Borromean windows of AAABC and its parts, in Gaussian wells

Particles move in the three-dimensional continuum at zero total momentum, with H = Σkᵢpᵢ² + gΣxᵢⱼ v(rᵢⱼ), p = −i∇ and v(r) = −exp(−r²). Here k = ħ²/2m is 1 for A, 1 for B and 1/3 for C, and x is 0.8 for AA, 1 for AB, 0.47 for AC and 0.33 for BC. Like particles are bosons. For AAA, AAB, AAC, ABC, AAAB, AAAC, AABC and AAABC, numbered as written, bound the critical g above which H has negative spectrum. Which can be bound while none of their parts is?

Bounds are rounded outwards (lower ones down, upper ones up), which can only narrow a proved window. The table's ratios come from the printed bounds, and are also rounded outwards.

Counting nodes at zero energy shows that p² + gv first binds at g₀ ∈ [2.684, 2.6841]. So a pair binds at g₀(kᵢ + kⱼ)/x, which is in [6.710, 6.711] for AA, [5.368, 5.369] for AB, [7.614, 7.615] for AC and [10.844, 10.845] for BC.
If the kinetic energy T is at least Σaᵢⱼpᵢⱼ², with each pᵢⱼ conjugate to rᵢⱼ, then H ≥ 0 for g ≤ g₀ min(a/x). The naive shares (kᵢ + kⱼ)/(number of bodies − 1) drop each pair's overall motion, and Hall and Post's (kᵢ + kⱼ)(mᵢ + mⱼ)/Σm do not. Better still, take a simplex with squared edges Dᵢⱼ, put (Dⱼₗ − Dᵢₗ)/2Dᵢⱼ of each spectator's pₗ into pᵢⱼ, match T whenever pᵢ = −pⱼ and the rest vanish, and tune D until a is nearly proportional to x. Shares and their equations are exact rationals, used unrounded, and decimals of a/x are rounded down. In the other direction, a trial state has negative energy above g = ⟨T⟩/⟨−Σxv⟩.

AAA. For AA, the naive a/x = 5/4 gives 3.355, and Hall and Post's 5/3 gives 4.473. A Gaussian with ⟨r²⟩ ≈ 3.00 has ⟨T⟩ ≤ 3.001 and ⟨Σxv⟩ ≤ −0.4618, so its energy is negative from g = 6.499.

AAB. For AA and AB, the naive a/x = (5/4, 1) gives 2.684, and Hall and Post's (5/3, 4/3) gives 3.578. Edges D₁₂ = 23 and D₁₃ = 21 give p₁₂ = (p₁ − p₂)/2 and p₁₃ = (p₁ − p₃)/2 − (1/21)p₂. Matching needs
a₁₂ + 0.5998 a₁₃ ≈ 2
(1/4) a₁₂ + 1.2046 a₁₃ ≈ 2
so T ≈ 1.147 p₁₂² + 1.422 (p₁₃² + p₂₃²). Now a/x ≥ (1.433, 1.422), and nothing binds up to 3.816. A Gaussian with ⟨r²⟩ ≈ (3.19, 2.93) has ⟨T⟩ ≤ 2.991 and ⟨Σxv⟩ ≤ −0.5382, so its energy is negative from g = 5.558.

AAC. For AA and AC, the naive a/x = (5/4, 1.418) gives 3.355, and Hall and Post's (1, 2.269) gives only 2.684. Edges D₁₂ = 20 and D₁₃ = 17 give p₁₂ = (p₁ − p₂)/2 and p₁₃ = (p₁ − p₃)/2 − (3/34)p₂. Matching needs
a₁₂ + (200/289) a₁₃ = 2
(1/4) a₁₂ + (338/289) a₁₃ = 4/3
so T = (307/216) p₁₂² + (1445/1728) (p₁₃² + p₂₃²). Now a/x ≥ (1.776, 1.779), and nothing binds up to 4.766. A Gaussian with ⟨r²⟩ ≈ (3.25, 2.83) has ⟨T⟩ ≤ 2.314 and ⟨Σxv⟩ ≤ −0.3335, so its energy is negative from g = 6.939.

ABC. For AB, AC and BC, the naive a/x = (1, 1.418, 2.020) gives 2.684, and Hall and Post's (4/5, 2.269, 3.232) gives only 2.147. Edges D₁₂ = 36, D₁₃ = 38 and D₂₃ = 41 give p₁₂ = (p₁ − p₂)/2 + (1/24)p₃, p₁₃ = (p₁ − p₃)/2 + (5/76)p₂ and p₂₃ = (p₂ − p₃)/2 + (1/41)p₁. Matching needs
a₁₂ + 0.1885 a₁₃ + 0.2262 a₂₃ ≈ 2
0.2101 a₁₂ + a₁₃ + 0.2750 a₂₃ ≈ 1.333
0.2934 a₁₂ + 0.3201 a₁₃ + a₂₃ ≈ 1.333
so T ≈ 1.718 p₁₂² + 0.8163 p₁₃² + 0.5681 p₂₃². Now a/x ≥ (1.717, 1.736, 1.721), and nothing binds up to 4.608. A Gaussian with ⟨r²⟩ ≈ (2.91, 3.04, 3.26) has ⟨T⟩ ≤ 2.324 and ⟨Σxv⟩ ≤ −0.3458, so its energy is negative from g = 6.721.

AAAB. For AA and AB, the naive a/x = (5/6, 2/3) gives 1.789, and Hall and Post's (5/4, 1) gives 2.684. Edges D₁₂ = 11 and D₁₄ = 10 give p₁₂ = (p₁ − p₂)/2 and p₁₄ = (p₁ − p₄)/2 − (1/20)(p₂ + p₃). Matching needs
(3/2) a₁₂ + (121/200) a₁₄ = 2
(1/2) a₁₂ + (281/200) a₁₄ = 2
so T = (320/361) (p₁₂² + p₁₃² + p₂₃²) + (400/361) (p₁₄² + p₂₄² + p₃₄²). Now a/x ≥ (1.108, 1.108), and nothing binds up to 2.973. A Gaussian with ⟨r²⟩ ≈ (3.15, 2.89) has ⟨T⟩ ≤ 4.483 and ⟨Σxv⟩ ≤ −1.037, so its energy is negative from g = 4.324.

AAAC. For AA and AC, the naive a/x = (5/6, 0.9456) gives 2.236, and Hall and Post's (5/6, 1.891) gives 2.236. Edges D₁₂ = 31 and D₁₄ = 26 give p₁₂ = (p₁ − p₂)/2 and p₁₄ = (p₁ − p₄)/2 − (5/52)(p₂ + p₃). Matching needs
(3/2) a₁₂ + 0.7108 a₁₄ ≈ 2
(1/2) a₁₂ + 1.3262 a₁₄ ≈ 1.333
so T ≈ 1.043 (p₁₂² + p₁₃² + p₂₃²) + 0.6120 (p₁₄² + p₂₄² + p₃₄²). Now a/x ≥ (1.304, 1.302), and nothing binds up to 3.494. A Gaussian with ⟨r²⟩ ≈ (3.19, 2.74) has ⟨T⟩ ≤ 3.712 and ⟨Σxv⟩ ≤ −0.7298, so its energy is negative from g = 5.087.

AABC. For AA, AB, AC and BC, the naive a/x = (5/6, 2/3, 0.9456, 1.346) gives 1.789, and Hall and Post's (5/6, 2/3, 1.891, 2.693) gives 1.789. Edges D₁₂ = 84, D₁₃ = 80, D₁₄ = 78 and D₃₄ = 80 give p₁₂ = (p₁ − p₂)/2, p₁₃ = (p₁ − p₃)/2 − (1/40)p₂ + (1/80)p₄, p₁₄ = (p₁ − p₄)/2 − (1/26)p₂ and p₃₄ = (p₃ − p₄)/2 − (1/80)(p₁ + p₂). Matching needs
a₁₂ + 0.5513 a₁₃ + 0.5799 a₁₄ ≈ 2
(1/4) a₁₂ + 1.2256 a₁₃ + 0.2515 a₁₄ + 0.2627 a₃₄ ≈ 2
(1/4) a₁₂ + 0.2391 a₁₃ + 1.2130 a₁₄ + 0.2377 a₃₄ ≈ 1.333
0.5253 a₁₃ + (1/2) a₁₄ + a₃₄ ≈ 1.333
so T ≈ 0.9913 p₁₂² + 1.226 (p₁₃² + p₂₃²) + 0.5745 (p₁₄² + p₂₄²) + 0.4023 p₃₄². Now a/x ≥ (1.239, 1.225, 1.222, 1.219), and nothing binds up to 3.271. A Gaussian with ⟨r²⟩ ≈ (3.14, 2.99, 2.92, 2.99) has ⟨T⟩ ≤ 3.744 and ⟨Σxv⟩ ≤ −0.7829, so its energy is negative from g = 4.783.

AAABC. For AA, AB, AC and BC, the naive a/x = (5/8, 1/2, 0.7092, 1.010) gives 1.342, and Hall and Post's (5/7, 4/7, 1.621, 2.308) gives 1.533. Edges D₁₂ = 97, D₁₄ = 91, D₁₅ = 86 and D₄₅ = 85 give p₁₂ = (p₁ − p₂)/2, p₁₄ = (p₁ − p₄)/2 − (3/91)(p₂ + p₃) − (1/182)p₅, p₁₅ = (p₁ − p₅)/2 − (11/172)(p₂ + p₃) − (3/86)p₄ and p₄₅ = (p₄ − p₅)/2 − (1/34)(p₁ + p₂ + p₃). Matching needs
(3/2) a₁₂ + 0.5681 a₁₄ + 0.6361 a₁₅ ≈ 2
(1/2) a₁₂ + 1.4362 a₁₄ + 0.2878 a₁₅ + 0.2803 a₄₅ ≈ 2
(1/2) a₁₂ + 0.2570 a₁₄ + 1.3803 a₁₅ + 0.2215 a₄₅ ≈ 1.333
0.7336 a₁₄ + 0.6490 a₁₅ + a₄₅ ≈ 1.333
so T ≈ 0.7751 (p₁₂² + p₁₃² + p₂₃²) + 0.9677 (p₁₄² + p₂₄² + p₃₄²) + 0.4520 (p₁₅² + p₂₅² + p₃₅²) + 0.3301 p₄₅². Now a/x ≥ (0.9689, 0.9676, 0.9617, 1.000), and nothing binds up to 2.581. A Gaussian with ⟨r²⟩ ≈ (3.16, 2.98, 2.84, 2.83) has ⟨T⟩ ≤ 5.181 and ⟨Σxv⟩ ≤ −1.372, so its energy is negative from g = 3.777.

Sums of correlated Gaussians (their number and time in brackets) give upper bounds. A cluster also has negative spectrum once any part of it does, which gives the better upper bound 5.369 for ABC (from AB). The last column is the critical g relative to the g at which one of the cluster's pairs first binds, so it is at most 1.
cluster | critical g ≥ | ≤, small basis | ≤, large basis | ratio
AAA | 4.473 | 5.332 (8, 0.3 s) | 5.327 (32, 2.5 s) | [0.666, 0.794]
AAB | 3.816 | 4.569 (8, 0.2 s) | 4.544 (32, 1.1 s) | [0.710, 0.847]
AAC | 4.766 | 5.710 (8, 0.1 s) | 5.684 (32, 1.3 s) | [0.710, 0.848]
ABC | 4.608 | 5.469 (8, 0.1 s) | 5.373 (32, 0.7 s) | [0.858, 1.000]
AAAB | 2.973 | 3.768 (6, 0.4 s) | 3.748 (28, 3.7 s) | [0.553, 0.699]
AAAC | 3.494 | 4.443 (6, 0.2 s) | 4.415 (28, 4.0 s) | [0.520, 0.658]
AABC | 3.271 | 4.159 (10, 0.3 s) | 4.131 (48, 4.6 s) | [0.609, 0.770]
AAABC | 2.581 | 3.396 (6, 0.4 s) | 3.368 (28, 10 s) | [0.480, 0.628]
AAA is bound with no bound part for 5.327 < g ≤ 6.710. AAB is bound with no bound part for 4.544 < g ≤ 5.368. AAC is bound with no bound part for 5.684 < g ≤ 6.710. For ABC no window below the pair's 5.368 is proved. AAAB is bound with no bound part for 3.748 < g ≤ 3.816. AAAC is bound with no bound part for 4.415 < g ≤ 4.473. AABC has negative spectrum before any pair does, but AAB is only excluded up to 3.816, so which of them binds first is undecided. AAABC has negative spectrum before any pair does, but AAAB is only excluded up to 2.973, so which of them binds first is undecided.